Lehmann's bounds on two ¹Σ⁺ levels of CBe⁸⁺ at R = 0.6 bohr

Two electrons move in the continuum around fixed nuclei: C and Be are a distance R apart, where R = 0.6. In atomic units Ĥ = h₁ + h₂ + 1/r₁₂, with h = −∇²/2 − 6/r_C − 4/r_Be. Energies omit the nuclear repulsion, 24/0.6 = 40. The point group is C∞v, of whose rotations about the z axis only multiples of 45° are used to sort the states. In the sector ¹Σ⁺ (totally symmetric), the levels are E₀ ≤ E₁ ≤ …, with each multiplet counted once. Enclose the lowest few together.

Energy bounds are rounded outwards (lower ones and ρ down, upper ones up), and certified gaps are rounded up. The height above E₀ and its percentage come from the printed bounds.

The states of h below −3.9 are counted by the eigenvalues above 1 of its Birman–Schwinger kernel. Expanding that in 1300 Sturmians, with a bound on the rest, shows that eigenvalue number 15 is at most 0.952, so there are only 14: 6×σ + 3×π + δ. Gaussian orbitals |i⟩ approximate those, and 3×σ + 2×π more allow for correlation. Bounds on their residuals prove h ≥ Σ eᵢ|i⟩⟨i| − 3.9(1 − P), where P projects on all 21. These are the main ones used below, with their radius about the centre of charge, their mean inverse distance from each kind of centre (which shows where they sit) and their e:

orbital | √⟨r²⟩ | ⟨1/r_C⟩ | ⟨1/r_Be⟩ | e
1σ | 0.353 | 5.73 | 1.95 | −25.026
2σ | 0.502 | 2.26 | 4.20 | −16.206
3σ | 0.969 | 1.66 | 1.09 | −8.287
4σ | 0.94 | 1.45 | 1.51 | −6.407
5σ | 1.3 | 1.04 | 1.33 | −6.161
6σ | 1.9 | 0.82 | 0.63 | −4.168

Without repulsion a configuration has its bare energy, the sum of its e. A state with an electron outside P is only known to lie above −25.026 − 3.9 = −28.926, a ceiling on every bound from these orbitals. Bazley's projection restores part of the repulsion: by Cauchy–Schwarz, 1/r₁₂ is at least the operator that is (Q r₁₂ Q)⁻¹ on a set Q of configurations and 0 elsewhere, so that replacement lowers every level.

Alone in Q, a configuration is lifted by 1/⟨r₁₂⟩, which is less than its true ⟨1/r₁₂⟩, while the others stay at their bare energies. The lowest few are:

sector | configuration | bare | ⟨r₁₂⟩ | bare + 1/⟨r₁₂⟩ | ⟨1/r₁₂⟩
¹Σ⁺ | (1σ)² | −25.026 − 25.026 = −50.052 | 0.3853 | −47.46 | 3.57
¹Σ⁺ | 1σ 2σ | −25.026 − 16.206 = −41.232 | 0.5796 | −39.51 | 2.38
¹Σ⁺ | 1σ 3σ | −25.026 − 8.287 = −33.313 | 0.8856 | −32.18 | 1.57
¹Σ⁺ | (2σ)² | −16.206 − 16.206 = −32.412 | 0.5399 | −30.56 | 2.61
¹Σ⁺ | 1σ 4σ | −25.026 − 6.407 = −31.433 | 0.9291 | −30.36 | 1.46
¹Σ⁺ | 1σ 5σ | −25.026 − 6.161 = −31.187 | 1.266 | −30.40 | 1.03
¹Σ⁺ | 1σ 6σ | −25.026 − 4.168 = −29.194 | 1.760 | −28.63 | 0.793

That projection supplies a ρ ≤ Eₙ. Take the lowest n Ritz functions ψ of K correlated Gaussians, with upper bounds λ and residuals r = (Ĥ − λ)ψ. If their matrix of (Ĥ − x)(Ĥ − ρ) has k negative eigenvalues, then at least k levels lie between x and ρ, so Eₙ₋ₖ > x. That is Lehmann's bound. Even with half its kinetic energy, h is certified to stay above −45. So with T the electrons' kinetic energy and any s > 0, Ĥ + c ≥ (T + s)/2 for c = 90 + s/2. Dividing the product by Ĥ + c gives a weighted bound, in which (ρ + c)μ takes the place of ‖r‖² when x is near λ, for a certified μ ≥ 2⟨r|(T + s)⁻¹|r⟩. For comparison, "one by one" estimates the gap from applying that to single functions from the top down, each taking as its ρ the better of the result for the level above and Bazley's bound on it.

¹Σ⁺ has 9·10/2 (σ⊗σ) + 5·6/2 (π⊗π) + 1·2/2 (δ⊗δ) = 61 configurations. With Q made from the lowest orbitals:

orbitals | size of Q | E₀ ≥ | E₁ ≥ | E₂ ≥
1 | 1 | −47.457 | −41.232 | −33.313
2 | 3 | −47.350 | −39.383 | −33.313
4 | 4 | −47.337 | −39.381 | −33.313
5 | 7 | −47.280 | −39.373 | −32.133
7 | 16 | −47.260 | −39.305 | −32.119
14 | 28 | −47.239 | −39.299 | −32.068
17 | 39 | −47.201 | −39.224 | −32.060
21 | 61 | −46.958 | −39.068 | −31.918

Take n = 2, ρ = −31.92, s = 20 and c = 100. In brackets is each Ritz value's gap to its weighted lower bound, with both rounded outwards:

K | λ₀ | λ₁ | seconds
8 | −46.386 (2.517) | −38.476 (6.776) | 0.2
16 | −46.610 (0.580) | −38.793 (1.966) | 0.4
32 | −46.653 (0.105) | −38.875 (0.352) | 0.8
64 | −46.661 (0.013) | −38.889 (0.037) | 2.1
128 | −46.66254 (0.00086) | −38.8910 (0.0031) | 6.5
256 | −46.662607 (0.000093) | −38.89119 (0.00036) | 24

At K = 256, the certified gaps compare with the estimates from the matrix's diagonal alone:

level | ‖r‖²/(ρ − λ) | unweighted gap | μ(ρ + c)/(ρ − λ) | weighted gap | one by one
E₀ | 6.35/14.742607 ≈ 0.43 | 0.44 | 2.00×10⁻⁵·68.08/14.742607 ≈ 9.2×10⁻⁵ | 0.000093 | 0.00016
E₁ | 6.71/6.97119 ≈ 0.96 | 0.97 | 3.54×10⁻⁵·68.08/6.97119 ≈ 0.00035 | 0.00036 | 0.00035

level | leading configurations (uncertified) | best enclosure | height above E₀
E₀ | (1σ)² 98% | [−46.662700, −46.662607] | —
E₁ | 1σ 2σ 98% | [−38.89155, −38.89119] | [7.771057, 7.771510] (±0.0029%)